Bounding H² instead of H: seven Pauli strings on three qubits

Each site has a spin ½ with Pauli matrices X, Y, Z, and a string is a product of these. Enclose the lowest eigenvalue E₀ of
  (a) H = Z₁ + Z₁Z₂ − Z₁X₃ + Y₁X₃ − X₂Z₃ + Z₂Z₃ − Y₂Z₃
  (b) H = 2Z₁ + Z₁Z₂ + 2Z₁X₃ + Y₁X₃ + X₂Z₃ − Z₂Z₃ − Y₂Z₃
  (c) H = 2Z₁ − 4Z₁Z₂ − 4Z₁X₃ + Y₁X₃ − X₂Z₃ − Z₂Z₃ − Y₂Z₃

Bounds are rounded outwards (lower ones down, upper ones up). Percentages come from the rounded numbers as printed.

(a) A sum Σ aP of mutually anticommuting strings squares to Σ a², so it is at least −√(Σ a²). Splitting the terms into such groups,
  −Z₁X₃ + Y₁X₃ − X₂Z₃ + Z₂Z₃ − Y₂Z₃ ≥ −√(1 + 1 + 1 + 1 + 1) = −√5
  Z₁ + Z₁Z₂ ≥ −2 (term by term)
and E₀ ≥ −2 − √5 ≥ −4.2361.

In H², only commuting pairs leave cross terms:
  2(Z₁)(Z₁Z₂) = 2Z₂
  2(Z₁)(−Z₁X₃) = −2X₃
  2(Z₁)(−X₂Z₃) = −2Z₁X₂Z₃
  2(Z₁)(Z₂Z₃) = 2Z₁Z₂Z₃
  2(Z₁)(−Y₂Z₃) = −2Z₁Y₂Z₃
  2(Z₁Z₂)(−Z₁X₃) = −2Z₂X₃
  2(Z₁Z₂)(Z₂Z₃) = 2Z₁Z₃
So H² = 7 + 2Z₂ − 2X₃ − 2Z₁X₂Z₃ + 2Z₁Z₂Z₃ − 2Z₁Y₂Z₃ − 2Z₂X₃ + 2Z₁Z₃.

Grouping again,
  −2X₃ − 2Z₁X₂Z₃ + 2Z₁Z₂Z₃ − 2Z₁Y₂Z₃ ≤ √(4 + 4 + 4 + 4) = 4
  −2Z₂X₃ + 2Z₁Z₃ ≤ √(4 + 4) = 2√2
  2Z₂ ≤ 2
Thus H² ≤ 13 + 2√2 and E₀ ≥ −3.9785.

For an upper bound, start from the state with Z₁ = Z₃ = −1, Z₂ = 1. With c = cos θ and s = sin θ, U = exp(iθG/2) has U†PU = cP + i·sPG if P anticommutes with G. Apply U in turn for
  G = Z₁Z₂Y₃, c₁ = 21/29, s₁ = 20/29
  G = Z₁Y₂Z₃, c₂ = 12/13, s₂ = 5/13
  G = Z₁X₂Z₃, c₃ = 12/13, s₃ = −5/13
  G = X₁X₃, c₄ = 24/25, s₄ = 7/25
Only products of the fixed strings have nonzero means in the starting state, so ⟨Z₁⟩ = −c₄ = −24/25, ⟨Z₁Z₂⟩ = −c₂c₃c₄ = −3456/4225, ⟨Z₁X₃⟩ = s₁c₂c₃c₄ = 13824/24505, ⟨Y₁X₃⟩ = −s₄ = −7/25, ⟨X₂Z₃⟩ = s₂c₄ = 24/65, ⟨Z₂Z₃⟩ = −c₁c₂c₃c₄ = −72576/122525, ⟨Y₂Z₃⟩ = −c₂s₃c₄ = 288/845. This gives ⟨H⟩ = −24/25 − 3456/4225 − 13824/24505 − 7/25 − 24/65 − 72576/122525 − 288/845 ≤ −3.9245.

Hence −3.9785 ≤ E₀ ≤ −3.9245, a gap of 1.4% of the trial energy's depth below the spectrum's mean (at 0). Numerically (uncertified) E₀ ≈ −3.9274, so the lower bound has 95% of the slack.

(b) Grouping the terms,
  2Z₁X₃ + Y₁X₃ + X₂Z₃ − Z₂Z₃ − Y₂Z₃ ≥ −√(4 + 1 + 1 + 1 + 1) = −2√2
  2Z₁ + Z₁Z₂ ≥ −3 (term by term)
and E₀ ≥ −3 − 2√2 ≥ −5.8285.

The cross terms are
  2(2Z₁)(Z₁Z₂) = 4Z₂
  2(2Z₁)(2Z₁X₃) = 8X₃
  2(2Z₁)(X₂Z₃) = 4Z₁X₂Z₃
  2(2Z₁)(−Z₂Z₃) = −4Z₁Z₂Z₃
  2(2Z₁)(−Y₂Z₃) = −4Z₁Y₂Z₃
  2(Z₁Z₂)(2Z₁X₃) = 4Z₂X₃
  2(Z₁Z₂)(−Z₂Z₃) = −2Z₁Z₃
So H² = 13 + 4Z₂ + 8X₃ + 4Z₁X₂Z₃ − 4Z₁Z₂Z₃ − 4Z₁Y₂Z₃ + 4Z₂X₃ − 2Z₁Z₃.

Grouping again,
  8X₃ + 4Z₁X₂Z₃ − 4Z₁Z₂Z₃ − 4Z₁Y₂Z₃ ≤ √(64 + 16 + 16 + 16) = 4√7
  4Z₂X₃ − 2Z₁Z₃ ≤ √(16 + 4) = 2√5
  4Z₂ ≤ 4
Thus H² ≤ 17 + 2√5 + 4√7 and E₀ ≥ −5.6618.

For an upper bound, start from the state with Z₁ = −1, Z₂ = X₃ = 1. Apply U in turn for
  G = Z₁Z₂Y₃, c₁ = 15/17, s₁ = −8/17
  G = Z₁Y₂Z₃, c₂ = 24/25, s₂ = −7/25
  G = Z₁X₂Z₃, c₃ = 24/25, s₃ = −7/25
  G = X₁X₃, c₄ = 40/41, s₄ = 9/41
Then ⟨Z₁⟩ = −c₄ = −40/41, ⟨Z₁Z₂⟩ = −c₂c₃c₄ = −4608/5125, ⟨Z₁X₃⟩ = −c₁c₂c₃c₄ = −13824/17425, ⟨Y₁X₃⟩ = −s₄ = −9/41, ⟨X₂Z₃⟩ = s₂c₄ = −56/205, ⟨Z₂Z₃⟩ = −s₁c₂c₃c₄ = 36864/87125, ⟨Y₂Z₃⟩ = −c₂s₃c₄ = 1344/5125. This gives ⟨H⟩ = 2·(−40/41) − 4608/5125 + 2·(−13824/17425) − 9/41 − 56/205 − 36864/87125 − 1344/5125 ≤ −5.6150.

Hence −5.6618 ≤ E₀ ≤ −5.6150, a gap of 0.83% of the trial energy's depth below the spectrum's mean (at 0). Numerically E₀ ≈ −5.6213, so the lower bound has 87% of the slack.

(c) Grouping the terms,
  −4Z₁X₃ + Y₁X₃ − X₂Z₃ − Z₂Z₃ − Y₂Z₃ ≥ −√(16 + 1 + 1 + 1 + 1) = −2√5
  2Z₁ − 4Z₁Z₂ ≥ −6 (term by term)
and E₀ ≥ −6 − 2√5 ≥ −10.4722.

The cross terms are
  2(2Z₁)(−4Z₁Z₂) = −16Z₂
  2(2Z₁)(−4Z₁X₃) = −16X₃
  2(2Z₁)(−X₂Z₃) = −4Z₁X₂Z₃
  2(2Z₁)(−Z₂Z₃) = −4Z₁Z₂Z₃
  2(2Z₁)(−Y₂Z₃) = −4Z₁Y₂Z₃
  2(−4Z₁Z₂)(−4Z₁X₃) = 32Z₂X₃
  2(−4Z₁Z₂)(−Z₂Z₃) = 8Z₁Z₃
So H² = 40 − 16Z₂ − 16X₃ − 4Z₁X₂Z₃ − 4Z₁Z₂Z₃ − 4Z₁Y₂Z₃ + 32Z₂X₃ + 8Z₁Z₃.

Grouping again,
  −16X₃ − 4Z₁X₂Z₃ − 4Z₁Z₂Z₃ − 4Z₁Y₂Z₃ ≤ √(256 + 16 + 16 + 16) = 4√19
  32Z₂X₃ + 8Z₁Z₃ ≤ √(1024 + 64) = 8√17
  −16Z₂ ≤ 16
Thus H² ≤ 56 + 8√17 + 4√19 and E₀ ≥ −10.3161.

For an upper bound, take the state (unnormalized, with Z = 1 on ↑):
  3|↓↓↑⟩ − 4|↓↓↓⟩ on sites 1, 2 and 3, with ⟨Z₁⟩ = −1, ⟨Y₁X₃⟩ = ⟨X₂Z₃⟩ = ⟨Y₂Z₃⟩ = 0, ⟨Z₁Z₂⟩ = 1, ⟨Z₁X₃⟩ = 24/25, ⟨Z₂Z₃⟩ = 7/25
This gives ⟨H⟩ = 2·(−1) − 4 − 4·(24/25) − 7/25 = −10.12.

Hence −10.3161 ≤ E₀ ≤ −10.12, a gap of 1.9% of the trial energy's depth below the spectrum's mean (at 0). Numerically E₀ ≈ −10.2940, so the upper bound has 89% of the slack.